Gap between bands −2 and −1 of a Dirac cone in a centred rectangular superlattice with plane group cm

In the infinite plane, H = σ·p + U + mσz with p = −i∇ and

U = 0
m = 0.3 + 2 C₁ − C₂
C₁ = cos x cos y
C₂ = sin 2y

The coordinates are the phases of the reciprocal basis vectors b₁ and b₂, the second anticlockwise of the first, and energies are in units of ħ|b₁| times the cone's velocity. Reciprocal vectors G = (h, j) have integer entries with h + j even, and |G|² = h² + 2j². Number the bands in order as …, −1, 1, …, continuing from the bare cones. Bound Δ = min E₋₁(k) − max E₋₂(k).

Bounds, including those on ‖W‖ and |k| below, are rounded outwards (lower ones down, upper ones up). Percentages and bounds on Δ come from the printed numbers.

Subdivision bounds the two entries of W = U + mσz: −2.3 ≤ 0.3 + 2 C₁ − C₂ ≤ 2.9 and −2.9 ≤ −0.3 − 2 C₁ + C₂ ≤ 2.3. So ‖W‖ ≤ 2.9.

H has no lowest level, so a truncated matrix A gives no bound by itself. In the window |E| < 1.7, and for |k| ≤ 1.061, an omitted wave keeps a margin d = |G| − 1.061 − 2.9 − 1.7. If every d is positive, the omitted block of H − E has an inverse between ±1/d, even while W is being switched on. So by the Schur complement, with N states kept, bands −2 and −1 lie between levels N/2 − 1 and N/2 of A − R and the same levels of A + R, where R = Σ W|p⟩⟨p|W/d over the omitted states. A bound counts only if it falls inside the window. Where a coarse search puts the edges:

states | least d | E₋₂ at (1, 0), in A | certified | E₋₁ at (1, 0), in A | certified
18 | (√11 − 1.061) − 4.6 ≈ −2.34 | −0.9356 | no bound | −0.7071 | no bound
46 | (√24 − 1.061) − 4.6 ≈ −0.76 | −0.9692 | no bound | −0.7489 | no bound
86 | (√43 − 1.061) − 4.6 ≈ 0.90 | −0.9681 | [−0.9701, −0.9659] | −0.7455 | [−0.7490, −0.7417]
166 | (√75 − 1.061) − 4.6 ≈ 3.00 | −0.96809 | [−0.96811, −0.96807] | −0.74544 | [−0.74550, −0.74538]

In A, E₋₂ is too low with 46 states and too high with 18 states, and E₋₁ is too low with 46 states and too high with 18 states. The lattice's symmetries, with the spin turned to match and time reversed for each reflection, leave 1/2 of the zone, a polygon with corners (1, 0), (−1, 0), (1, 1/4), (0, 3/4) and (−1, 1/4).

k | bare cones | E₋₂ | E₋₁
(0, 0) | −1.73, 0 | [−1.389, −1.388] | [−0.178, −0.177]
(1/2, 1/2) | −0.87, −0.87 | [−1.135, −1.134] | [−0.512, −0.511]
(1, 0) | −1.00, −1.00 | [−0.969, −0.968] | [−0.746, −0.745]
(1, 1/4) | −1.06, −1.06 | [−1.046, −1.045] | [−0.664, −0.662]

A is affine in k. On a triangle, the top Ritz value of A + R in the centre's states up to band −2 is convex, and so greatest at a corner. Six triangles give E₋₂ ≤ −0.722:

corners | top Ritz value there
(0, 0), (−1, 0), (0, 1/8) | −1.361, −0.722, −1.344
(0, 1/8), (−1, 0), (−1, 1/4) | −1.201, −0.798, −0.842
(0, 1/8), (0, 3/4), (−1, 1/4) | −1.261, −0.990, −0.792
(1, 0), (0, 0), (0, 1/8) | −0.926, −1.367, −1.349
(1, 0), (0, 3/4), (0, 1/8) | −0.905, −0.925, −1.337
(1, 0), (1, 1/4), (0, 3/4) | −0.902, −1.004, −0.841

For E₋₁, add to A − R a large multiple of the projector on the centre's states up to band −2. By its rank, the least eigenvalue is still at most the level that bounds E₋₁. That is concave, and so least at a corner. Six triangles give E₋₁ ≥ −0.940:

corners | least eigenvalue there
(0, 0), (−1, 0), (0, 1/8) | −0.189, −0.940, −0.228
(0, 1/8), (−1, 0), (−1, 1/4) | −0.315, −0.902, −0.861
(0, 1/8), (0, 3/4), (−1, 1/4) | −0.313, −0.720, −0.859
(1, 0), (0, 0), (0, 1/8) | −0.849, −0.192, −0.230
(1, 0), (0, 3/4), (0, 1/8) | −0.848, −0.771, −0.259
(1, 0), (1, 1/4), (0, 3/4) | −0.815, −0.711, −0.786

Conversely, E₋₂ ≥ −0.91918 at (−7/8, 0) and E₋₁ ≤ −0.76621 at about (−0.914, 0), both found by the bisection below, so Δ ≤ 0.15297. The slack is the distance to that, as a share of its size. Now bisect the worst cell repeatedly, each half keeping its parent's bound if that is better.

triangles | max E₋₂ ≤ | min E₋₁ ≥ | Δ ≥ | slack | time
6 + 6 | −0.722 | −0.940 | −0.218 | 243% | 0.5 s
24 + 24 | −0.913 | −0.802 | 0.111 | 27% | 2.5 s
100 + 100 | −0.91891 | −0.76644 | 0.15247 | 0.33% | 11 s

So 0.15247 ≤ Δ ≤ 0.15297. Discarding the cells whose bounds rule them out puts the maximum within 0.04 of (−7/8, 0) and the minimum within 0.18 of (−0.914, 0), up to symmetry.